Is the CCSD density matrix that of any state? Malononitrile (C₃H₂N₂) with C1–N1 at 1.7 Å, (10e, 10o)

The model geometry is C2v, with these bond lengths in Å: C1–N1, C3–N2 1.14; C1–C2, C2–C3 1.45; C2–H1, C2–H2 1.10. Angles: N1–C1–C2 180°, C2–C3–N2 180°, C3–C2–C1 110°, H1–C2–C1 109°. From there C1–N1 is set to 1.7 Å, the pieces moving rigidly. H is the Coulomb Hamiltonian of 10 electrons in the 10 natural orbitals of a ¹A′ CASSCF/6-31G solution, with 12 inner orbitals (11 a′, 1 a″) kept full. This finite model is defined by its integrals in double precision, and its lower bounds say nothing about the continuum.

Orbitals (Cs labels; main atomic weights):
1 (a″): π(C3–N2); N2 2p 53%, C3 2p 46%
2 (a′): π(C3–N2); N2 2p 52%, C3 2p 47%
3 (a′): σ(C1–N1); N1 2p 47%, C1 2s 26%
4 (a″): π(C1–N1); N1 2p 58%, C1 2p 41%
5 (a′): π(C1–N1); N1 2p 57%, C1 2p 42%
6 (a′): π*(C1–N1); C1 2p 54%, N1 2p 43%
7 (a″): π*(C1–N1); C1 2p 55%, N1 2p 42%
8 (a′): σ*(C1–N1); N1 2p 50%, C1 2s 26%
9 (a″): π*(C3–N2); C3 2p 51%, N2 2p 47%
10 (a′): π*(C3–N2); C3 2p 51%, N2 2p 46%

The determinant Φ with occupations |2222200000⟩ lies at −223.2214 hartree. E is H's lowest singlet eigenvalue, in millihartree (mEh) from there, and −E will be called the correlation energy. Which positivity conditions do the CCSD moments break, and does that take the CCSD energy below E?

Energy bounds are rounded outwards (lower ones down, upper ones up), and the Hartree–Fock, MP2, CCSD and CCSD(T) energies towards E. The bounds' gaps, and the percentages that follow, come from the printed numbers.

⟨H⟩ is linear in the one- and two-electron density matrices (the moments), so its minimum under conditions that every state obeys is a lower bound, here certified in interval arithmetic. The minimizing moments are called the optimum. With annihilators a, occupations n = a†a and their total N, ⟨B†B⟩ ≥ 0 for any linear combination B of monomials aa (D), a†a† (Q) or a†a (G). For aaa (T1) or a†aa (T2), the three-electron terms cancel in ⟨B†B + BB†⟩ ≥ 0. The moments are spin-invariant, and obey the sum rules ⟨X(N − 10)⟩ = ⟨XS_z⟩ = 0 for X = 1 or a†a.

Full CI (9,772 ¹A′ functions) gives a state Ψ with the leading weights |2222200000⟩ 0.679, |2222020000⟩ 0.060, |2220202000⟩ 0.058, |2221111000⟩ 0.048, |2212110100⟩ 0.022, |2211201100⟩ 0.021. Ψ proves E ≤ −345.53 and is numerically exact, so a lower bound's gap to that is its own slack. MP2, CCSD (iterated from the CISD amplitudes) and CCSD(T) are floating-point values for the same H, on the restricted Hartree–Fock solution that Φ relaxes to. Its HOMO–LUMO gap is 0.45 hartree. In mEh from Φ, it lies at −15.54, MP2 at −251.62, CCSD at −334.00 and CCSD(T) at −357.90.

The CCSD moments are symmetrized matrix elements between its left (Λ) and right states. They obey the sum rules and give its energy, but since the two states differ, squares need not be positive. Like the optima, they are uncertified. In this selection, n with no arrow counts both spins, and S is an orbital's spin.
rounded mean of | Ψ | CCSD | DQG+T1+T2 | DQG
n₁ | 1.936 | 1.938 | 1.934 | 1.929
n₂ | 1.935 | 1.938 | 1.933 | 1.929
n₃ | 1.895 | 1.909 | 1.892 | 1.889
n₄ | 1.742 | 1.797 | 1.737 | 1.743
n₅ | 1.736 | 1.758 | 1.732 | 1.734
n₆ | 0.264 | 0.242 | 0.268 | 0.266
n₇ | 0.258 | 0.202 | 0.262 | 0.257
n₈ | 0.106 | 0.092 | 0.109 | 0.112
n₉ | 0.064 | 0.062 | 0.066 | 0.071
n₁₀ | 0.064 | 0.061 | 0.066 | 0.070
a†₆↑a†₆↓a₅↓a₅↑ | −0.263 | −0.258 | −0.261 | −0.263
a†₇↑a†₇↓a₄↓a₄↑ | −0.260 | −0.232 | −0.257 | −0.256
a†₉↑a†₉↓a₁↓a₁↑ | −0.137 | −0.135 | −0.138 | −0.144
S₄·S₅ | −0.040 | −0.049 | −0.044 | −0.041
S₃·S₅ | −0.020 | −0.020 | −0.022 | −0.024

An eigenvalue is the least value of a condition's mean square over B with coefficients of norm 1. For the CCSD moments:
condition | eigenvalue | its operator B
D | −0.013 | 0.88 a₇↓a₇↑ − 0.38 a₆↓a₆↑ + 0.23 a₄↓a₄↑ − 0.10 a₅↓a₅↑ + …
Q | −0.013 | 0.88 a†₄↑a†₄↓ − 0.39 a†₅↑a†₅↓ + 0.23 a†₇↑a†₇↓ − 0.11 a†₆↑a†₆↓ + …
G | −0.029 | 0.51 a†₄↑a₇↑ + 0.51 a†₄↓a₇↓ − 0.37 a†₅↑a₆↑ − 0.37 a†₅↓a₆↓ − 0.18 a†₃↑a₈↑ + …
T1 | −0.0073 | 0.55 a₈↑a₄↓a₄↑ + 0.42 a₇↓a₇↑a₃↑ − 0.35 a₈↑a₇↓a₄↑ − 0.26 a₆↓a₆↑a₃↑ + 0.25 a₇↑a₄↓a₃↑ + …
T2 | −0.036 | 0.47 n₇↑a₄↑ + 0.31 n₇↓a₄↑ − 0.26 a†₄↓a₇↓a₄↑ − 0.23 a†₄↓a₇↓a₇↑ + 0.21 a†₅↓a₆↓a₄↑ + …

CCSD violates D, for example on orbitals 4 [π(C1–N1)] and 7 [π*(C1–N1)]. Take B₁ = a₄↓a₄↑ and B₂ = a₇↓a₇↑.
rounded mean of | Ψ | CCSD
B₁†B₁ = n₄↑n₄↓ | 0.829 | 0.850
B₂†B₂ = n₇↑n₇↓ | 0.087 | 0.052
B₁†B₂ = a†₄↑a†₄↓a₇↓a₇↑ | −0.260 | −0.232
In the last column the cross term's size exceeds the Cauchy–Schwarz limit √(0.850×0.052) = 0.210. For B = B₁ + 3B₂, ⟨B†B⟩ = 0.850 + 9×0.052 − 6×0.232 = −0.074, against 0.052 in Ψ.

CCSD violates Q, for example on orbitals 4 [π(C1–N1)] and 7 [π*(C1–N1)]. Take B₁ = a†₇↑a†₇↓ and B₂ = a†₄↑a†₄↓.
rounded mean of | Ψ | CCSD
B₁†B₁ = (1−n₇↑)(1−n₇↓) = 1 − n₇↑ − n₇↓ + n₇↑n₇↓ | 0.829 | 0.850
B₂†B₂ = (1−n₄↑)(1−n₄↓) = 1 − n₄↑ − n₄↓ + n₄↑n₄↓ | 0.087 | 0.052
B₁†B₂ = a₇↓a₇↑a†₄↑a†₄↓ = a†₄↑a†₄↓a₇↓a₇↑ | −0.260 | −0.232
In the last column the cross term's size exceeds the Cauchy–Schwarz limit √(0.850×0.052) = 0.210. For B = B₁ + 3B₂, ⟨B†B⟩ = 0.850 + 9×0.052 − 6×0.232 = −0.074, against 0.052 in Ψ.

CCSD violates G, for example on orbitals 4, 5 [π(C1–N1)] and 6, 7 [π*(C1–N1)]. Take B₁ = a†₇↓a₅↓ and B₂ = a†₄↑a₆↑.
rounded mean of | Ψ | CCSD
B₁†B₁ = n₅↓(1−n₇↓) = n₅↓ − n₅↓n₇↓ | 0.774 | 0.792
B₂†B₂ = (1−n₄↑)n₆↑ = n₆↑ − n₄↑n₆↑ | 0.035 | 0.014
B₁†B₂ = a†₅↓a₇↓a†₄↑a₆↑ = a†₄↑a†₅↓a₇↓a₆↑ | −0.112 | −0.121
In the last column the cross term's size exceeds the Cauchy–Schwarz limit √(0.792×0.014) = 0.105. For B = B₁ + 5B₂, ⟨B†B⟩ = 0.792 + 25×0.014 − 10×0.121 = −0.068, against 0.529 in Ψ.

CCSD violates T1, for example on orbitals 3 [σ(C1–N1)], 4 [π(C1–N1)], 7 [π*(C1–N1)] and 8 [σ*(C1–N1)]. Take B₁ = a₄↓a₄↑a₃↑, B₂ = a₇↓a₇↑a₃↑, B₃ = a₈↑a₇↓a₄↑ and B₄ = a₈↓a₇↑a₄↑ (braces are anticommutators).
rounded mean of | Ψ | CCSD
{B₁†, B₁} = n₃↑n₄↑n₄↓ + (1−n₃↑)(1−n₄↑)(1−n₄↓) = 1 − n₃↑ − n₄↑ − n₄↓ + n₃↑n₄↑ + n₃↑n₄↓ + n₄↑n₄↓ | 0.8098 | 0.8181
{B₂†, B₂} = n₃↑n₇↑n₇↓ + (1−n₃↑)(1−n₇↑)(1−n₇↓) | 0.1047 | 0.0824
{B₃†, B₃} = n₄↑n₇↓n₈↑ + (1−n₄↑)(1−n₇↓)(1−n₈↑) | 0.0334 | 0.0378
{B₄†, B₄} = n₄↑n₇↑n₈↓ + (1−n₄↑)(1−n₇↑)(1−n₈↓) | 0.0231 | 0.0267
{B₁†, B₂} = [n₃↑ + (1−n₃↑)]a†₄↑a†₄↓a₇↓a₇↑ = a†₄↑a†₄↓a₇↓a₇↑ | −0.2595 | −0.2317
{B₁†, B₃} = −[n₄↑ + (1−n₄↑)]a†₃↑a†₄↓a₈↑a₇↓ = −a†₃↑a†₄↓a₈↑a₇↓ | −0.0957 | −0.0955
{B₁†, B₄} = −[n₄↑ + (1−n₄↑)]a†₃↑a†₄↓a₈↓a₇↑ = −a†₃↑a†₄↓a₈↓a₇↑ | 0.0716 | 0.0682
{B₂†, B₃} = −[n₇↓ + (1−n₇↓)]a†₃↑a†₇↑a₈↑a₄↑ = −a†₃↑a†₇↑a₈↑a₄↑ | 0.0477 | 0.0479
{B₂†, B₄} = [n₇↑ + (1−n₇↑)]a†₃↑a†₇↓a₈↓a₄↑ = a†₃↑a†₇↓a₈↓a₄↑ | −0.0354 | −0.0346
{B₃†, B₄} = [n₄↑ + (1−n₄↑)]a†₇↓a†₈↑a₈↓a₇↑ = a†₇↓a†₈↑a₈↓a₇↑ | −0.0134 | −0.0147
For B = B₁ + 5B₂ − 3B₃ + 2B₄, the last column gives ⟨B†B + BB†⟩ = 0.8181 + 25×0.0824 + 9×0.0378 + 4×0.0267 − 10×0.2317 + 6×0.0955 + 4×0.0682 − 30×0.0479 − 20×0.0346 + 12×0.0147 = −0.0987, against 0.1077 in Ψ.

CCSD violates T2, for example on orbitals 3 [σ(C1–N1)], 4, 5 [π(C1–N1)] and 7 [π*(C1–N1)]. Take B₁ = a†₇↓a₄↑a₃↑, B₂ = a†₄↓a₄↑a₃↑ and B₃ = a†₅↓a₅↑a₃↑.
rounded mean of | Ψ | CCSD
{B₁†, B₁} = n₃↑n₄↑(1−n₇↓) + (1−n₃↑)(1−n₄↑)n₇↓ = n₇↓ + n₃↑n₄↑ − n₃↑n₇↓ − n₄↑n₇↓ | 0.8216 | 0.8334
{B₂†, B₂} = n₃↑n₄↑(1−n₄↓) + (1−n₃↑)(1−n₄↑)n₄↓ | 0.0285 | 0.0342
{B₃†, B₃} = n₃↑n₅↑(1−n₅↓) + (1−n₃↑)(1−n₅↑)n₅↓ | 0.0286 | 0.0316
{B₁†, B₂} = −[n₃↑n₄↑ − (1−n₃↑)(1−n₄↑)]a†₄↓a₇↓ = (1 − n₃↑ − n₄↑)a†₄↓a₇↓ | 0.0042 | 0.0475
{B₁†, B₃} = −[n₃↑ + (1−n₃↑)]a†₄↑a†₅↓a₇↓a₅↑ = −a†₄↑a†₅↓a₇↓a₅↑ | 0.0011 | 0.0009
{B₂†, B₃} = [n₃↑ + (1−n₃↑)]a†₄↑a†₅↓a₅↑a₄↓ = a†₄↑a†₅↓a₅↑a₄↓ | −0.0268 | −0.0328
For B = B₁ − 11B₂ − 11B₃, the last column gives ⟨B†B + BB†⟩ = 0.8334 + 121×0.0342 + 121×0.0316 − 22×0.0475 − 22×0.0009 − 242×0.0328 = −0.2072, against 1.1285 in Ψ.

The lower bounds L are:
conditions | L | gap over −E | seconds
DQ | −4265.40 | 1134% | 1.2
DQG | −367.01 | 6.2% | 1.5
DQG+T1 | −359.44 | 4.0% | 4.2
DQG+T1+T2 | −350.76 | 1.5% | 41
Each comes with an identity ⟨H⟩ − L = a sum of squares, which holds for any moments that obey the sum rules. Split by condition, the certificates found give, in mEh:
certificate | moments | D | Q | G | T1 | T2 | rounding | ⟨H⟩ − L
DQ | Ψ | 1983.86 | 1936.01 | – | – | – | 0.00 | 3919.87
DQ | CCSD | 1983.31 | 1948.09 | – | – | – | 0.00 | 3931.40
DQG | Ψ | 2.13 | 3.51 | 15.82 | – | – | 0.02 | 21.48
DQG | CCSD | 0.25 | 2.87 | 29.88 | – | – | 0.01 | 33.01
DQG+T1 | Ψ | 1.43 | 1.25 | 8.66 | 2.57 | – | 0.00 | 13.91
DQG+T1 | CCSD | −1.04 | −0.57 | 24.73 | 2.32 | – | 0.00 | 25.44
DQG+T1+T2 | Ψ | 0.02 | 0.05 | 2.38 | 0.00 | 2.77 | 0.01 | 5.23
DQG+T1+T2 | CCSD | 0.00 | 0.00 | 14.15 | 0.00 | 2.61 | 0.00 | 16.76

CCSD is at least 11.53 mEh above E (about 3.3% of −E), although no state has its moments. Only DQG+T1+T2 shows that CCSD(T) is below E, and puts it at least 7.14 mEh below (about 2.1% of −E). MP2 is at least 93.91 mEh above E (about 27% of −E).